The equation of state of the Hubbard model on a chain with four-rings and four sites per cell

Spin-½ electrons move on an infinite one-dimensional lattice with sites A, B, C and D in each cell. Each cell's bonds, with the far end's cell offset in brackets, are of five types:
  α: A–B, C–D(1)
  β: A–D
  γ: B–C
  δ: A–D(1)
  ζ: D–A(1)
Coordination numbers are 4 for A and D, and 2 for B and C.

  H = −Σ_bonds t T_ij + Σ_sites U d_i,

with T_ij = Σ_σ (c†_iσ c_jσ + h.c.), n_i = n_i↑ + n_i↓ and d_i = n_i↑ n_i↓. Here t = 1 and U = 8. Let e(n) be the ground-state energy per site at n electrons per site. What do bounds on it prove about the chemical potential, the charge gap at n = 1 and phase separation?

Bounds are rounded outwards (lower ones down, upper ones up), and the lines' intercepts down. Percentages come from the printed numbers.

Lower bounds come from Anderson's argument. In a symmetry-averaged state equivalent terms have equal means, so one cell of H − μ Σ n_i has the same mean as any cluster operator h with the same total coefficient for each type of term. That mean is at least the lowest level of h over all particle numbers, or the sum of these if several clusters share h. The equivalent sites are A ~ D and B ~ C. The coefficients are optimized on the sites A0 B0 C0 D1 (I) and A0 D0 A1 D1 (II), and then on D0 A1 B1 C1 D1 A2 D2 A3, there with T_ij and S_i·S_j allowed on further pairs (S_i the spin at i), in 6 s a point. Sites are named by position, so B1 is site B of cell 1. Upper bounds are from matrix-product states of bond dimension up to 56. The gap between the two is given relative to the energy that the upper bound gains over uncorrelated sites, filled at random so as to minimize just the on-site terms.

At n = 1, with sites numbered from 1 as listed, the coefficients on four sites, at μ = 3.81, round to
  h on I = −2(T_12 + T_34)/2 − T_23 − 0.87 T_14 + 6.42(d_1 + d_4)/2 + 16(d_2 + d_3)/2 − 2.83(n_1 + n_4)/2 − 7.62(n_2 + n_3)/2.
  h on II = −(T_12 + T_34)/2 − 0.13 T_14 − T_23 − 0.06(d_1 + d_4)/2 + 9.64(d_2 + d_3)/2 + 0.03(n_1 + n_4)/2 − 4.82(n_2 + n_3)/2.
With 0, 1, 2, … electrons the lowest levels are about 0.00, −5.16, −9.09, −10.83, −12.125, −10.45, −8.33, −4.02, 1.52 on I; 0.00, −3.48, −5.75, −5.79, −5.872, −5.79, −5.75, −3.48, 0.00 on II. The proved minima give e ≥ [−12.1249 − 5.8717 + 3.81 × 4]/4 ≥ −0.690.

The table's other lower bounds, including all those on 8 sites, come from separate certificates that are not shown. Unless stated otherwise, what follows uses the better lower bound in each row. Each certificate holds at every density, as a line of slope μ below e(n).
n | lower bound, 4 sites | lower bound, 8 sites | upper bound | uncorrelated sites | gap | the better bound's line
1/8 | −0.427 | −0.412 | −0.385 | 0 | 7.0% | −0.049 − 2.907n
1/4 | −0.782 | −0.719 | −0.634 | 0 | 13% | −0.294 − 1.7n
3/8 | −1.068 | −0.881 | −0.801 | 0 | 10% | −0.506 − 1.001n
1/2 | −1.255 | −0.964 | −0.918 | 0 | 5.0% | −0.861 − 0.207n
5/8 | −1.153 | −0.955 | −0.873 | 0 | 9.4% | −1.176 + 0.353n
3/4 | −1.034 | −0.876 | −0.786 | 0 | 11% | −1.533 + 0.876n
7/8 | −0.880 | −0.724 | −0.624 | 0 | 16% | −2.092 + 1.563n
1 | −0.690 | −0.471 | −0.419 | 0 | 12% | −4.471 + 4n
5/4 | 0.966 | 1.124 | 1.214 | 2.000 | 11% | −7.781 + 7.124n
Exactly, e(0) = 0 and e(2) = 8.

Since e is convex, its slopes on either side of n lie between those of any chords to a lower and a higher density. The best chords give:
  n = 1/8: μ ≥ (−0.412 − 0)/0.125 ≥ −3.30 and μ ≤ (−0.634 + 0.412)/0.125 ≤ −1.77
  n = 1/4: μ ≥ (−0.719 + 0.385)/0.125 ≥ −2.68 and μ ≤ (−0.918 + 0.719)/0.25 ≤ −0.79
  n = 3/8: μ ≥ (−0.881 + 0.634)/0.125 ≥ −1.98 and μ ≤ (−0.918 + 0.881)/0.125 ≤ −0.29
  n = 1/2: μ ≥ (−0.964 + 0.801)/0.125 ≥ −1.31 and μ ≤ (−0.786 + 0.964)/0.25 ≤ 0.72
  n = 5/8: μ ≥ (−0.955 + 0.918)/0.125 ≥ −0.30 and μ ≤ (−0.624 + 0.955)/0.25 ≤ 1.33
  n = 3/4: μ ≥ (−0.876 + 0.918)/0.25 ≥ 0.16 and μ ≤ (−0.419 + 0.876)/0.25 ≤ 1.83
  n = 7/8: μ ≥ (−0.724 + 0.873)/0.25 ≥ 0.59 and μ ≤ (−0.419 + 0.724)/0.125 ≤ 2.44
  n = 1: μ ≥ (−0.471 + 0.786)/0.25 ≥ 1.26 and μ ≤ (1.214 + 0.471)/0.25 ≤ 6.74
  n = 5/4: μ ≥ (1.124 + 0.419)/0.25 ≥ 6.17 and μ ≤ (8 − 1.124)/0.75 ≤ 9.17
The charge gap at n = 1, the jump of the slope, is at most 6.74 − 1.26 = 5.48. Chords cannot show that it is positive.

If two densities coexist, e is linear between them. That rules out these pairs, and any that enclose them:
  0 and 1/4: mixed with weights 1/2 and 1/2, they have energy at least −0.360, but e(1/8) ≤ −0.385;
  1/8 and 1/2: mixed with weights 2/3 and 1/3, they have energy at least −0.596, but e(1/4) ≤ −0.634;
  1/4 and 5/8: mixed with weights 1/3 and 2/3, they have energy at least −0.877, but e(1/2) ≤ −0.918;
  3/8 and 3/4: mixed with weights 2/3 and 1/3, they have energy at least −0.880, but e(1/2) ≤ −0.918;
  1/2 and 1: mixed with weights 1/2 and 1/2, they have energy at least −0.718, but e(3/4) ≤ −0.786;
  7/8 and 5/4: mixed with weights 2/3 and 1/3, they have energy at least −0.108, but e(1) ≤ −0.419;
  1 and 2: mixed with weights 3/4 and 1/4, they have energy at least 1.646, but e(5/4) ≤ 1.214.

At a given μ the density minimizes e − μn. A line a + sn and a trial value Φ of e − μn then require a + (s − μ)n ≤ Φ.
  At μ = −1 the state with n = 3/8 reaches −0.426, so n ≥ (−0.426 + 0.049)/(−2.907 + 1) ≥ 0.19 and n ≤ (−0.426 + 0.861)/(−0.207 + 1) ≤ 0.55.
  At μ = 1 the state with n = 3/4 reaches −1.536, so n ≥ (−1.536 + 0.861)/(−0.207 − 1) ≥ 0.55 and n ≤ (−1.536 + 4.471)/(4 − 1) ≤ 0.98.
  At μ = 3 the state with n = 1 reaches −3.419, so n ≥ (−3.419 + 2.092)/(1.563 − 3) ≥ 0.92 and n ≤ (−3.419 + 4.471)/(4 − 3) ≤ 1.06.
  At μ = 5 the state with n = 1 reaches −5.419, so n ≥ (−5.419 + 2.092)/(1.563 − 5) ≥ 0.96 and n ≤ (−5.419 + 7.781)/(7.124 − 5) ≤ 1.12.